Adding strictly correlated electrons to 9 sites of a triangular lattice

A finite lattice model has any number of electrons, at most one per site. Along two unit vectors at 60°, the sites are A (1,0), B (0,1), C (5,0), D (6,0), E (7,0), F (4,1), G (5,1), H (6,1), J (5,2):

   A       C D E
  B       F G H
             J

The gate-screened pair energy 120(1/r − 1/√(r² + 4)) is rounded to w = 66, 24, 18, 9, 4, 3, 2, 2, 1, 1, 1, 1 at squared distances r² = 1, 3, 4, 7, 13, 16, 21, 25, 28, 31, 36, 43. For 0 ≤ x ≤ 0.9 the mean occupations are ρ = A 0.9, B 0.9, C 0.4, D 0.3, E x, F 0.4, G 0.3, H 0.3, J 0.1 + x. A plan is a mixture of configurations (lists of occupied sites) with these means, and V(x) is the least mean repulsion of any plan.

The pair energies are
   B C  D  E  F  G  H  J
A 66 3  2  1  4  2  1  1
B    2  1  1  3  2  1  1
C      66 18 66 66 24 18
D         66 24 66 66 24
E             9 24 66 18
F               66 18 24
G                  66 66
H                     66

Lower bounds. For a potential u on the sites, let c be the least of repulsion minus summed u over the 512 configurations. Averaging over a plan gives V(x) ≥ c + Σ u_i ρ_i(x), a line of slope u_E + u_J. Each u below is optimal at the stated x, and a configuration that attains c is in brackets.
1. At x = 0, u = (72, 70, 71, 62, 26, 67, 99, 55, 49) has c = 141 − 312 = −171 (ABCG) and Σuρ = 252.7 + 75x, so V ≥ 81.7 + 75x.
2. At x = 0.9, u = (74, 72, 107, 123, 104, 100, 160, 158, 113) has c = 289 − 630 = −341 (ABCEGJ) and Σuρ = 357.8 + 217x, so V ≥ 16.8 + 217x.
3. Lines 1 and 2 cross at x ≈ 0.46, where u = (73, 71, 85, 93, 68, 81, 126, 110, 74) has c = 129 − 371 = −242 (ABCEJ) and Σuρ = 302.1 + 142x, so V ≥ 60.1 + 142x.
4. Lines 1 and 3 cross at x ≈ 0.32, where u = (73, 71, 85, 65, 40, 81, 126, 82, 74) has c = 129 − 343 = −214 (ABCEJ) and Σuρ = 285.3 + 114x, so V ≥ 71.3 + 114x.
5. Lines 2 and 3 cross at x ≈ 0.58, where u = (73, 71, 91, 102, 80, 90, 144, 131, 95) has c = 129 − 410 = −281 (ABCEJ) and Σuρ = 324.6 + 175x, so V ≥ 43.6 + 175x.
6. Lines 1 and 4 cross at x ≈ 0.27, where u = (73, 71, 83, 63, 38, 79, 100, 56, 50) has c = 129 − 315 = −186 (ABCEJ) and Σuρ = 265.1 + 88x, so V ≥ 79.1 + 88x.
7. Lines 2 and 5 cross at x ≈ 0.64, where u = (73, 71, 105, 116, 94, 104, 158, 148, 112) has c = 129 − 455 = −326 (ABCEJ) and Σuρ = 351 + 206x, so V ≥ 25 + 206x.
8. Lines 2 and 7 cross at x ≈ 0.75, where u = (74, 72, 107, 118, 99, 105, 160, 153, 113) has c = 289 − 625 = −336 (ABCEGJ) and Σuρ = 356.8 + 212x, so V ≥ 20.8 + 212x.

Upper bounds. At both ends, and wherever the highest line changes, a plan attains it:
x = 0: 0.2 ABCH + 0.2 ABDF + 0.2 ABG + 0.1 ABCG + 0.1 ABCJ + 0.1 AFH + 0.1 BDF costs 0.2·97 + 0.2·100 + 0.2·70 + 0.1·141 + 0.1·91 + 0.1·23 + 0.1·28 = 81.7.
Lines 1 and 6, x = 2.6/13 = 0.2: 0.2 ABCH + 0.2 ABEG + 0.1 ABCG + 0.1 ABCJ + 0.1 ABDF + 0.1 ABFH + 0.1 ADFJ + 0.1 BDFJ costs 0.2·97 + 0.2·96 + 0.1·141 + 0.1·91 + 0.1·100 + 0.1·93 + 0.1·79 + 0.1·77 = 96.7.
Lines 6 and 4, x = 7.8/26 = 0.3: 0.2 ABCH + 0.2 ABEG + 0.1 ABCEJ + 0.1 ABCG + 0.1 ABDFJ + 0.1 ABFH + 0.1 ADFJ + 0.1 BDFJ costs 0.2·97 + 0.2·96 + 0.1·129 + 0.1·141 + 0.1·150 + 0.1·93 + 0.1·79 + 0.1·77 = 105.5.
Lines 4 and 3, x = 11.2/28 = 0.4: 0.2 ABCEJ + 0.2 ABCH + 0.2 ABDFJ + 0.1 ABEG + 0.1 ABGH + 0.1 AEFG + 0.1 BDFJ costs 0.2·129 + 0.2·97 + 0.2·150 + 0.1·96 + 0.1·138 + 0.1·106 + 0.1·77 = 116.9.
Lines 3 and 5, x = 16.5/33 = 0.5: 0.4 ABCEJ + 0.2 ABGH + 0.1 ABDFH + 0.1 ABDFJ + 0.1 AEFG + 0.1 BDFJ costs 0.4·129 + 0.2·138 + 0.1·186 + 0.1·150 + 0.1·106 + 0.1·77 = 131.1.
Lines 5 and 7, x = 18.6/31 = 0.6: 0.4 ABCEJ + 0.2 ABDFH + 0.2 ABEGJ + 0.1 AFGH + 0.1 BDFJ costs 0.4·129 + 0.2·186 + 0.2·182 + 0.1·157 + 0.1·77 = 148.6.
Lines 7 and 8, x = 4.2/6 = 0.7: 0.3 ABEGJ + 0.2 ABCEJ + 0.2 ABDFH + 0.1 ABCHJ + 0.1 ACEFJ + 0.1 BDEFJ costs 0.3·182 + 0.2·129 + 0.2·186 + 0.1·183 + 0.1·162 + 0.1·171 = 169.2.
Lines 8 and 2, x = 4/5 = 0.8: 0.2 ABCEJ + 0.2 ABEGJ + 0.1 ABCEGJ + 0.1 ABCHJ + 0.1 ABDEFJ + 0.1 ABDFH + 0.1 AEFHJ + 0.1 BDEFJ costs 0.2·129 + 0.2·182 + 0.1·289 + 0.1·183 + 0.1·245 + 0.1·186 + 0.1·208 + 0.1·171 = 190.4.
x = 0.9: 0.2 ABDEFJ + 0.2 ABEGJ + 0.1 ABCEGJ + 0.1 ABCEHJ + 0.1 ABCEJ + 0.1 ABCHJ + 0.1 AEFHJ + 0.1 BDEFJ costs 0.2·245 + 0.2·182 + 0.1·289 + 0.1·287 + 0.1·129 + 0.1·183 + 0.1·208 + 0.1·171 = 212.1.
Mixing neighbouring plans attains it in between, so V is exact throughout. Its greatest sag below its end-to-end chord is 23.04, and relative to that the largest gap was 39% with 2 lines, 11% with 3 or 4, 5.1% with 5 or 6 and 1.2% with 7.

At a kink two potentials are optimal, so their difference stops a combination of counts n from fluctuating:
x | slope | in every optimal plan
0.2 | 75 → 88 | 12n(CEF) + n(ABDGHJ) = 15
0.3 | 88 → 114 | 13n(GH) + 12n(J) + n(CDEF) = 14, and also n(GHJ) = 1
0.4 | 114 → 142 | n(DEH) = 1
0.5 | 142 → 175 | 7n(HJ) + 6n(G) + 4n(E) + 3n(DF) + 2n(C) = 13, and also n(CFGHJ) = 2
0.6 | 175 → 206 | 17n(HJ) + 14n(CDEFG) = 45
0.7 | 206 → 212 | 5n(EH) + 2n(CDG) + n(ABFJ) = 10, and also n(EH) = 1
0.8 | 212 → 217 | n(DEH) − n(F) = 1
For any bias b between 142 and 175, V(x) − bx is least at x = 0.5. Of the slope's overall rise of 142, the kinks where the total number is sharp carry 13 at x = 0.2 (four electrons) and 6 at x = 0.7 (five electrons).